Band minimum with Raman-type spin–orbit coupling, in a hexagonal lattice with plane group p3m1

A spin-½ particle in the infinite plane has H = p² + 0.8 p₁σy + 0.2 σz + V, where p₁ and p₂ are the components of −i∇ along ∇x and across it (on the side of ∇y), and

V = 0.3 C₁ − 0.2 C₂ − 0.2 C₃
C₁ = cos x + cos y + cos(x − y)
C₂ = cos 2x + cos 2y + cos(2x − 2y)
C₃ = sin 2x − sin 2y − sin(2x − 2y)

The coordinates are the phases bᵢ·r of the cell's reciprocal basis, so ∇² = ∂x² + ∂x∂y + ∂y², with energies in units of ħ²b₁²/2m. Reciprocal vectors G = (h, j) have integer entries, and |G|² = h² + hj + j². Bound its least energy E₁ over all Bloch vectors. Γ is the point k = 0.

Bounds are rounded outwards (lower ones down, upper ones up), and squared distances are rounded up. Percentages come from the printed numbers.

Term by term V ≥ −(0.3×3 + 0.2×3 + 0.2×3) = −2.1, and subdividing the cell proves V ≥ v = −0.901. First bound E₀, the least energy of p² + V, whose eigenfunction is positive and so fully symmetric.

function | t = p² | mean square
f₁ = 1 | 0 | 1
f₂ = cos x + cos y + cos(x − y) | 1 | 3/2
f₃ = sin x − sin y − sin(x − y) | 1 | 3/2
f₄ = cos(2x − y) + cos(x − 2y) + cos(x + y) | 3 | 3/2
f₅ = cos 2x + cos 2y + cos(2x − 2y) | 4 | 3/2
f₆ = sin 2x − sin 2y − sin(2x − 2y) | 4 | 3/2
f₇ = cos(3x − 2y) + cos(3x − y) + cos(2x − 3y) + cos(2x + y) + cos(x − 3y) + cos(x + 2y) | 7 | 3
f₈ = sin(3x − 2y) − sin(3x − y) + sin(2x − 3y) − sin(2x + y) − sin(x − 3y) + sin(x + 2y) | 7 | 3
f₉ = cos 3x + cos 3y + cos(3x − 3y) | 9 | 3/2
f₁₀ = sin 3x − sin 3y − sin(3x − 3y) | 9 | 3/2

C₁f₁ = f₂
C₂f₁ = f₅
C₃f₁ = f₆
Vf₁ = 0.3 f₂ − 0.2 f₅ − 0.2 f₆
C₁f₂ = (3/2) f₁ + f₂ + f₄ + (1/2) f₅
C₂f₂ = (1/2) f₂ + f₄ + (1/2) f₇ + (1/2) f₉
C₃f₂ = (1/2) f₃ − (1/2) f₈ + (1/2) f₁₀
Vf₂ = 0.45 f₁ + 0.2 f₂ − 0.1 f₃ + 0.1 f₄ + 0.15 f₅ − 0.1 f₇ + 0.1 f₈ − 0.1 f₉ − 0.1 f₁₀

Orthogonal to f₁ and f₂, p² + V ≥ t + v ≥ 1 − 0.901 = 0.099. So E = −0.149 is a lower bound if the Schur complement of p² + V − E on f₁ and f₂ is nonnegative. Each other function lowers that by at most the product of its couplings over t + v − E, which leaves [[a, b], [b, c]], with
a = 0.149 − 0.12/3.248 ≥ 0.112
c = 2.0235 − 0.015/0.248 − 0.015/2.248 − 0.03375/3.248 − 0.06/6.248 − 0.03/8.248 ≥ 1.9327
|b| = |0.45 + 0.045/3.248| ≤ 0.4639
As a > 0 and ac ≥ b², E₀ ≥ −0.149. From above, f₁ + u f₂ has energy (0.9 u + 1.8 u²)/(1 + 1.5 u²), and u = −0.23 gives E₀ ≤ −0.103. More functions give −0.1369 ≤ E₀ ≤ −0.1368.

Without V the least energy is min [p² − √(0.64 p² + 0.04)] = −0.2225, so E₁ ≥ −1.124. Multiplying the minimizing spinor plane wave by that eigenfunction gives E₁ ≤ E₀ − 0.2225 ≤ −0.359. Completing squares, H = (p₁ + 0.4σy)² + p₂² − 0.16 + 0.2σz + V. A gauge field, even a matrix one, can't bring the kinetic energy below that of the spinor's modulus, so this diamagnetic inequality gives E₁ ≥ E₀ − 0.16 − 0.2 ≥ −0.497. Or give a share s of p² to the spin terms and the rest to V, and add the two parts' least energies. These rows include the best of s = 0.1, 0.2, …, 0.9:

s | spin part ≥ | lattice part ≥ | E₁ ≥
0.4 | −0.425 | −0.200 | −0.625
0.6 | −0.305 | −0.257 | −0.562
0.8 | −0.250 | −0.362 | −0.612

V's symmetries that keep the two axes, with the spin turned to match and time reversed for each reflection, leave 1/2 of the zone, a quadrilateral with corners (2/3, −1/3), (1/3, 1/3), (1/3, −2/3) and (−1/3, 2/3). Keep 146 spinor waves, and use H ≥ p² − 0.8 |p| − 1.101 on the rest, with |p| ≥ |G| − max |k|, in a Schur complement at energy 0.4, to get a lower matrix. Cut the domain into cells, and let μ be the lower matrix's least eigenvalue at k, which is at most the lowest band there. For any point c, μ − |k − c|² is concave in k, so its least value at the corners bounds the whole cell. With rounded entries, eight triangles give E₁ ≥ −0.419:

corners | μ there | c | squared distance to c | least difference
(1/6, 1/6), (−1/6, 1/3), (−1/3, 2/3) | −0.357, −0.295, −0.303 | (−0.03, 0.36) | 0.039, 0.024, 0.094 | −0.397
(1/6, 1/6), (0, 0), (−1/6, 1/3) | −0.357, −0.360, −0.295 | (0.08, 0.08) | 0.023, 0.020, 0.063 | −0.380
(1/6, 1/6), (1/3, 1/3), (−1/3, 2/3) | −0.357, −0.303, −0.303 | (0, 0.39) | 0.041, 0.096, 0.096 | −0.399
(1/3, −1/6), (0, 0), (1/6, 1/6) | −0.357, −0.360, −0.357 | (0.16, 0) | 0.029, 0.026, 0.029 | −0.386
(1/2, −1/2), (1/3, −2/3), (0, 0) | −0.251, −0.303, −0.360 | (0.14, −0.28) | 0.099, 0.113, 0.059 | −0.419
(2/3, −1/3), (1/3, −1/6), (1/6, 1/6) | −0.303, −0.357, −0.357 | (0.36, −0.03) | 0.094, 0.024, 0.039 | −0.397
(2/3, −1/3), (1/3, 1/3), (1/6, 1/6) | −0.303, −0.303, −0.357 | (0.39, 0) | 0.096, 0.096, 0.041 | −0.399
(2/3, −1/3), (1/2, −1/2), (0, 0) | −0.303, −0.251, −0.360 | (0.28, −0.14) | 0.113, 0.099, 0.059 | −0.419

Ritz's value at about (0.371, 0), found by the bisection below, gives E₁ ≤ −0.378833. The slack is the distance to the best upper bound, as a share of E₀ − E₁ ≈ 0.242. Now bisect the worst cell repeatedly, each half keeping its parent's bound if that is better. Here the corner values and distances aren't rounded.

method | E₁ ≥ | slack | time
diamagnetic | −0.497 | 49% | –
sharing, s = 0.6 | −0.562 | 76% | –
two triangles | −0.637 | 107% | 40 ms
eight triangles | −0.417 | 16% | 0.2 s
30 triangles | −0.3807 | 0.77% | 0.9 s
120 triangles | −0.378835 | 0.00083% | 3.8 s

So −0.378835 ≤ E₁ ≤ −0.378833. At Γ the band is at least −0.360, so the minimum isn't there. The spin terms gain between 1.08 and 1.09 times what they do without V. At other couplings:

spin–orbit terms times | E₀ − E₁ | without V | a near-best k
0.5 | [0.204, 0.205] | 0.200 | (0, 0)
1 | [0.241, 0.243] | 0.223 | (0.37, 0)
1.5 | [0.417, 0.418] | 0.388 | (0.50, 0)